The ground-state spin of spins 1/2 and 5/2 on a trivalent cage of 2 triangles, 1 quadrilateral, 4 pentagons and 1 hexagon

Sites 1, 2, 3, 5, 6, 8…12 have spin s = 5/2; sites 4, 7 have spin s = 1/2. H = Σ J Sᵢ·Sⱼ over 18 bonds:
J = 2 on 1–2, 1–3, 2–3, 2–9, 5–6, 5–12, 6–12, 8–9, 8–11, 9–10, 10–11, 11–12
J = −1 on 1–7, 3–4, 4–5, 4–10, 6–7, 7–8
Without diagonalizing, which total spin from 0 to 26 has the least energy E(S)? M is the total Sᶻ.

Bounds are rounded outwards (lower ones down, upper ones up). Differences and the percentage come from the printed bounds.

Lieb–Mattis fails on the loop 1–2–3–1, with its 3 antiferromagnetic bonds. A best collinear state turns 3, 4, 5, 9, 11 down and frustrates 1–2, 4–10, 6–12, for an energy −157.5 + 2×26.25 = −105 and |M| = 5.

S(A) sums the spins on the sites A, and a ⊗ b → c gives the sizes of two spins and of their sum. In a coupled state Sᵢ acts as gᵢS(A) (projection theorem), with g = 1 at first. Joining A to B adds the energy K times the product S(A)·S(B), where K = Σ J gᵢgⱼ over the bonds between them:
  Align S(2,8,10) to 15/2: g = 1/3.
  Align S(4,5) to 3: g = 1/6 for s = 1/2 and 5/6 for s = 5/2, inner bonds −1×1.25 = −1.25.
  Align S(6,7) to 3: g = 1/6 for s = 1/2 and 5/6 for s = 5/2, inner bonds −1×1.25 = −1.25.
  S₁ with S₃, 5/2 ⊗ 5/2 → 2: product (6 − 8.75 − 8.75)/2 = −5.75, K = 2, energy −11.5; g scales by 1/2 and 1/2.
  S(4,5) with S(6,7), 3 ⊗ 3 → 3: product (12 − 12 − 12)/2 = −6, K = 2×(5/6)×(5/6) = 25/18, energy −25/3; g scales by 1/2 and 1/2.
  S(2,8,10) with S₉, 15/2 ⊗ 5/2 → 5: product (30 − 63.75 − 8.75)/2 = −21.25, K = 3×2×(1/3) = 2, energy −42.5; g scales by (63.75 − 21.25)/30 = 17/12 and −5/12.
  S(1,3) with S(2,8,9,10), 2 ⊗ 5 → 3: product (12 − 6 − 30)/2 = −12, K = 2×2×(17/36)×(1/2) = 17/18, energy −34/3; g scales by (6 − 12)/12 = −1/2 and 3/2.
  S(1,2,3,8,9,10) with S₁₂, 3 ⊗ 5/2 → 11/2: product (35.75 − 12 − 8.75)/2 = 7.5, K = 0, energy 0; g scales by (12 + 7.5)/35.75 = 6/11 and 5/11.
  S(4,5,6,7) with S₁₁, 3 ⊗ 5/2 → 11/2: product (35.75 − 12 − 8.75)/2 = 7.5, K = 0, energy 0; g scales by (12 + 7.5)/35.75 = 6/11 and 5/11.
  S(1,2,3,8,9,10,12) with S(4,5,6,7,11), 11/2 ⊗ 11/2 → 0: product (0 − 35.75 − 35.75)/2 = −35.75, K = −2×1×(−3/22)×(1/22) − 2×1×(1/22)×(17/44) + 2×2×(17/44)×(5/11) + 2×2×(5/22)×(5/11) + 2×(5/11)×(5/11) = 729/484, energy −9477/176.
So min E ≤ −2×1.25 − 11.5 − 25/3 − 42.5 − 34/3 − 9477/176 < −130.01, with S = 0. A matrix-product state certifies E(0) ≤ −135.53. Any sector with a lower bound above that is out.

Split H − 5M into solvable pieces, whose minima add up to a lower bound. M′ is a piece's own M:
  −S₁·S₇ is least at 5/2 ⊗ 1/2 → 3: −1.25; likewise S₃·S₄, S₄·S₅ and S₆·S₇
  1.65 S₂·S₉ is least at 5/2 ⊗ 5/2 → 0: 1.65×(−8.75) = −14.4375; likewise S₁₁·S₁₂
  −S₄·S₁₀ is least at 1/2 ⊗ 5/2 → 3: −1.25; likewise S₇·S₈
  0.35 S₉·S(2,8,10) is least at 5/2 ⊗ 15/2 → 5: 0.35×(−21.25) = −7.4375; likewise S₁₁·S(8,10,12)
  S(1,2,3)² − 5M′ is least at spin 3/2: 3.75 − 5×(3/2) = −3.75; likewise S(5,6,12)²
  1.65 S(8,10)·S(9,11) − 5M′ is least at 5 ⊗ 5 → 3: 1.65×(−24) − 5×3 = −54.6
Bonds in several pieces get their full J: 1.65 + 0.35 = 2 on 2–9, 8–9 (and bonds equivalent by symmetry). The pieces' fields total 5 on 1, 2, 3, 5, 6, 8…12; 0 on 4, 7. The field missing on single spins costs at most 2×5×(1/2) = 5. Subtract the squares' s(s+1) terms, 52.5. The sum is −4×1.25 − 2×14.4375 − 2×1.25 − 2×7.4375 − 2×3.75 − 54.6 − 5 − 52.5 = −170.85, so at M = S, E(S) ≥ −170.85 + 5S. That reaches −135.53 at S ≈ 7.06, and excludes S ≥ 8.

A moment bound minimizes ⟨H⟩ requiring only ⟨O†O⟩ ≥ 0 for spin polynomials O of a given degree (at degree 3, scalars and vectors on connected sites), and that S² acts as S(S+1) in the moments used. Optimality adds two facts about a sector's lowest state: ⟨[H, Sᵢ·Sⱼ×Sₖ]⟩ = 0, and ⟨[O, [H, O]]⟩ ≥ 0 for O = Σ c Sᵢ·Sⱼ. Certified bounds on E(S) (costs are for S = 0), with a dash where one wasn't run:
S | multiplets | degree 1 (23 moments, <0.1 s) ≥ | degree 2 (592, 0.5 s) ≥ | + optimality (592, 0.9 s) ≥ | + degree 3 (2279, 7 s) ≥ | trial ≤
0 | 274,196 | −166.60 | −136.54 | −136.39 | −135.79 | −135.53
1 | 797,971 | −166.45 | −136.56 | −136.39 | −135.77 | −135.48
2 | 1,251,425 | −165.61 | −135.80 | −135.63 | −135.08 | −134.70
3 | 1,598,730 | −164.34 | −134.35 | – | – | –
4 | 1,818,390 | −162.60 | −132.28 | – | – | –
5 | 1,905,135 | −160.37 | −129.58 | – | – | –
6 | 1,869,085 | −157.62 | −126.21 | – | – | –
7 | 1,732,520 | −154.33 | −122.18 | – | – | –
The spins not listed are already excluded.

Degree 1 removes none; degree 2 removes S = 3 to 7; optimality removes none; degree 3 removes S = 2. E(0) is enclosed to 0.26 (0.19% of 135.53). The bounds don't decide between S = 0 and 1. The trial energy for S = 1 is 0.05 above that for 0, and E(1) is enclosed to 0.29. The collinear 5 is ruled out.

Uncertified, symmetrized ⟨Sᵢ·Sⱼ⟩ at S = 0 in the last relaxation (trial state in brackets), for one bond of each symmetry class: −3.89 (−3.88) on 1–2, −4.37 (−4.33) on 1–3, 1.02 (1.03) on 1–7, −6.63 (−6.64) on 2–9, −0.02 (−0.03) on 4–10, −7.08 (−7.07) on 8–9.